A sum of squares for three coupled anharmonic coordinates

(a) A particle in three dimensions has H = −∇² + V with V = y²z²/4 + z⁴/2 + 9x² + xy + 4y² (ħ²/2m = 1). E₀ is its lowest energy. Enclose E₀ between a sum of squares and a Gaussian.
(b) As in (a), with V = 9y²z² + z⁴/2 + 9x² + xy + 4y².

Bounds are rounded outwards (lower ones down, upper ones up). Gaps and percentages come from the rounded numbers as printed.

(a) For any real vector field W, H = ΣAᵢ†Aᵢ + U with Aᵢ = ∂ᵢ + Wᵢ and U = V + div W − |W|². So E₀ ≥ min U.

W = (x, y, z) has div W = 3 and |W|² = x² + y² + z², so
  U = y²z²/4 + z⁴/2 + 8x² + xy + 3y² − z² + 3
    = (1/2)(z² − 1)² + y²z²/4 + 8(x + y/16)² + 95y²/32 + 5/2
and E₀ ≥ 5/2 = 2.5.

W = (23x/8, 15y/8, 7z/8) has div W = 45/8 and |W|² = 529x²/64 + 225y²/64 + 49z²/64, so
  U = y²z²/4 + z⁴/2 + 47x²/64 + xy + 31y²/64 − 49z²/64 + 45/8
    = (1/2)(z² − 49/64)² + y²z²/4 + (47/64)(x + 32y/47)² + 433y²/3008 + 43679/8192
and E₀ ≥ 43679/8192 > 5.331.

Upper bound. Let ψ² be Gaussian with covariance C = [[α, κ, 0], [κ, β, 0], [0, 0, δ]] and mean 0, so that its kinetic energy is tr C⁻¹/4. Here ⟨V⟩ = βδ/4 + 3δ²/2 + 9α + κ + 4β. With α = 1/6, β = 1/4, δ = 1/2 and κ = −1/150, E₀ ≤ (5625/3746 + 1875/1873 + 1/2) + (1/32 + 3/8 + 3/2 − 1/150 + 1) < 5.903.

So 5.331 ≤ E₀ ≤ 5.903, a gap of 9.8% of the zero-point energy. Numerically (uncertified) E₀ ≈ 5.8654. On the same scale the lower bounds 2.500 and 5.331 miss it by 57% and 9.1%, and the upper by 0.64%.

(b) W = (x, y, z) has div W = 3 and |W|² = x² + y² + z², so
  U = 9y²z² + z⁴/2 + 8x² + xy + 3y² − z² + 3
    = (1/2)(z² − 1)² + 9y²z² + 8(x + y/16)² + 95y²/32 + 5/2
and E₀ ≥ 5/2 = 2.5.

W = (23x/8, 15y/8, 3z/4) has div W = 11/2 and |W|² = 529x²/64 + 225y²/64 + 9z²/16, so
  U = 9y²z² + z⁴/2 + 47x²/64 + xy + 31y²/64 − 9z²/16 + 11/2
    = (1/2)(z² − 9/16)² + 9y²z² + (47/64)(x + 32y/47)² + 433y²/3008 + 2735/512
and E₀ ≥ 2735/512 > 5.34.

W = (59x/20 + y/10, x/10 + 39y/20, 17z/20) has div W = 23/4 and |W|² = 697x²/80 + 49xy/50 + 61y²/16 + 289z²/400, so
  U = 9y²z² + z⁴/2 + 23x²/80 + xy/50 + 3y²/16 − 289z²/400 + 23/4
    = (1/2)(z² − 61/80)² + 9y²z² + (23/80)(x + 4y/115)² + 8609y²/46000 + z²/25 + 69879/12800
and E₀ ≥ 69879/12800 > 5.45.

Upper bound. Here ⟨V⟩ = 9βδ + 3δ²/2 + 9α + κ + 4β. With α = 1/6, β = 1/6, δ = 1/3 and κ = 0, E₀ ≤ (3/2 + 3/2 + 3/4) + (1/2 + 1/6 + 3/2 + 2/3) = 79/12 < 6.59.

So 5.45 ≤ E₀ ≤ 6.59, a gap of 18% of the zero-point energy. Numerically (uncertified) E₀ ≈ 6.499. On the same scale the lower bounds 2.50, 5.34 and 5.45 miss it by 62%, 18% and 16%, and the upper by 1.4%.